Whole electrons as constraints: GeH₃⁻ as the Ge–H1 bond stretches, (8e, 7o)

The model geometry is C3v, with these bond lengths in Å: each Ge–H 1.62. Angle: H1–Ge–H2 92°. From there Ge–H1 is set to r = 1.62, 3.2, 4 and 5.2 Å, the pieces moving rigidly. At each point H is the Coulomb Hamiltonian of 8 electrons in the 7 active orbitals of a ¹A′ CASSCF/cc-pVDZ solution, with 14 inner orbitals (10 a′, 4 a″) kept full. This finite model is defined by its integrals in double precision, and its lower bounds say nothing about the continuum.

The active orbitals are rotated to diagonalize their Löwdin population on one side of the bond, A (Ge, H2 and H3), assigned to A if that exceeds ½, and made natural within each side. At 5.2 Å, A has orbitals 1, 2, 3, 4, 5 and 6 of these (Cs labels):
1 (a′): on Ge; Ge 4s 83%, Ge 4p 9%
2 (a′): σ(Ge–H2, Ge–H3); Ge 4p 52%, H2/H3 1s 47%
3 (a″): σ(Ge–H2, Ge–H3); H2/H3 1s 61%, Ge 4p 38%
4 (a′): Ge 4p
5 (a″): σ*(Ge–H2, Ge–H3); Ge 4p 60%, H2/H3 1s 39%
6 (a′): σ*(Ge–H2, Ge–H3); H2/H3 1s 42%, Ge 4p 37%
7 (a′): H1 1s

E(r) is H's lowest singlet eigenvalue, in millihartree (mEh) from −2077.089 hartree, and the stretching energy is E(5.2 Å) − E(1.62 Å). Do the density-matrix lower bounds share out fractions of an electron, and what does it buy to forbid that?

Energy bounds are rounded outwards (lower ones down, upper ones up). The gaps and percentages that follow come from the printed numbers.

⟨H⟩ is linear in the one- and two-electron density matrices (the moments), so its minimum under conditions that every state obeys is a lower bound, here certified in interval arithmetic. The minimizing moments are called the optimum. With annihilators a, occupations n = a†a and their total N, ⟨B†B⟩ ≥ 0 for any linear combination B of monomials aa (D), a†a† (Q) or a†a (G). For aaa (T1) or a†aa (T2), the three-electron terms cancel in ⟨B†B + BB†⟩ ≥ 0. The moments are spin-invariant, and obey the sum rules ⟨X(N − 8)⟩ = ⟨XS_z⟩ = 0 for X = 1 or a†a.

A count K, meaning a sum of occupations with integer coefficients, has integer eigenvalues, so ⟨(K − j)(K − j − 1)⟩ ≥ 0 for every whole j. This cut is linear in the moments. It says that if ⟨K⟩ has the fractional part f, then K's variance is at least f(1 − f), where G only asks for 0.

Full CI gives a numerically exact trial state Ψ, and a stretching energy of 103.715 mEh. Each lower bound below is followed by its gap to the trial energy, as a share of that. N_A counts the active electrons on A, and is listed by its mean and variance (rounded and uncertified).
r | E ≤ | N_A in Ψ | E ≥ by DQG | its N_A | E ≥ by DQG+T1+T2 | its N_A
1.62 Å | 0.176 | 6.902, 0.388 | −4.39 (4.4%) | 6.901, 0.382 | 0.149 (0.026%) | 6.902, 0.388
3.2 Å | 75.491 | 6.728, 0.217 | 70.20 (5.1%) | 6.728, 0.217 | 75.448 (0.041%) | 6.728, 0.217
4 Å | 95.366 | 6.850, 0.131 | 89.45 (5.7%) | 6.846, 0.133 | 95.313 (0.051%) | 6.850, 0.131
5.2 Å | 103.891 | 6.988, 0.012 | 98.29 (5.4%) | 6.983, 0.017 | 103.849 (0.040%) | 6.987, 0.013
At 5.2 Å neither optimum clearly breaks the cut for N_A, but other counts can still be too sharp.

At 5.2 Å, Ψ has the leading weights |2221001⟩ 0.955, |2111111⟩ 0.012, |2220002⟩ 0.012, |2201201⟩ 0.0053 (digits are occupations), and the mean occupations 1.99, 1.97, 1.97, 0.99, 0.03, 0.03, 1.01. The DQG optimum has 1.98, 1.97, 1.96, 1.00, 0.04, 0.03, 1.02. A search over coefficients 0 and ±1 now adds, at first one at a time, cuts that are violated by over 0.001 (n with no arrow counts both spins). Each line describes the optimum under the cuts above it, only the first few are shown, and a sum marked ≈ was taken before rounding. From DQG, each line's cut is the best of up to six tried.

From DQG, where E ≥ 98.29:
K = n₁↑ + n₄↑ + n₇↑ − n₁↓ − n₄↓ has the mean 0.5084 and the variance 0.2450, below 0.5084×0.4916 = 0.2499 (in Ψ, 0.5062 and 0.2536). Imposing ⟨K(K − 1)⟩ ≥ 0 gives E ≥ 98.35, with 1.1% of the gap closed.
K = n₁↓ + n₂↑ + n₃↑ + n₅↓ + n₆↓ has the mean 2.9914 and the variance 0.0056, below 0.9914×0.0086 = 0.0085 (in Ψ, 2.9998 and 0.0027). Imposing ⟨(K − 2)(K − 3)⟩ ≥ 0 gives E ≥ 98.43, with 2.5% of the gap closed so far.

At 3.2 Å, the orbitals are 1 [on Ge, a′], 2 [σ(Ge–H2, Ge–H3), a′], 3 [σ(Ge–H2, Ge–H3), a″], 4 [Ge 4p, a′], 5 [σ*(Ge–H2, Ge–H3), a″], 6 [σ*(Ge–H2, Ge–H3), a′] and 7 [H1 1s, a′], with the first 6 on A. Ψ has the leading weights |2221001⟩ 0.686, |2220002⟩ 0.271, |2222000⟩ 0.0095, |2111111⟩ 0.0085, and the mean occupations 1.99, 1.97, 1.97, 0.73, 0.03, 0.03, 1.27. The DQG optimum has 1.98, 1.97, 1.97, 0.74, 0.04, 0.03, 1.27.

From DQG, where E ≥ 70.20:
K = n₅↑ + n₆↑ − n₆↓ has the mean 0.0189 and the variance 0.0173, below 0.0189×0.9811 = 0.0185 (in Ψ, 0.0163 and 0.0172). Imposing ⟨K(K − 1)⟩ ≥ 0 gives E ≥ 70.22, with 0.4% of the gap closed.
K = n₁↑ + n₂↑ + n₃↑ + n₅↓ + n₆↓ has the mean 2.9932 and the variance 0.0055, below 0.9932×0.0068 = 0.0068 (in Ψ, 2.9983 and 0.0027). Imposing ⟨(K − 2)(K − 3)⟩ ≥ 0 gives E ≥ 70.24, with 0.8% of the gap closed so far.

The lower bounds after up to 7 such cuts each, with the share of each gap that the cut for N_A alone closes, and that all of them close (– if the search found none violated by over 0.001 at the start, or there was no gap):
r | DQG and cuts | N_A alone | all cuts | DQG+T1+T2 and cuts | N_A alone | all cuts
1.62 Å | −4.35 (4.4%) | – | 0.9% | 0.149 (0.026%) | – | –
3.2 Å | 70.24 (5.1%) | – | 0.8% | 75.448 (0.041%) | – | –
4 Å | 89.55 (5.6%) | – | 1.7% | 95.313 (0.051%) | – | –
5.2 Å | 98.45 (5.2%) | – | 2.9% | 103.849 (0.040%) | – | –

At 5.2 Å, DQG with cuts (4.4 s, the whole search included) is still looser than DQG+T1+T2 without (2.6 s). In this orbital space the stretching energy is at least 98.29 − 0.176 = 98.114 mEh by DQG, and at least 103.849 − 0.176 = 103.673 by DQG+T1+T2.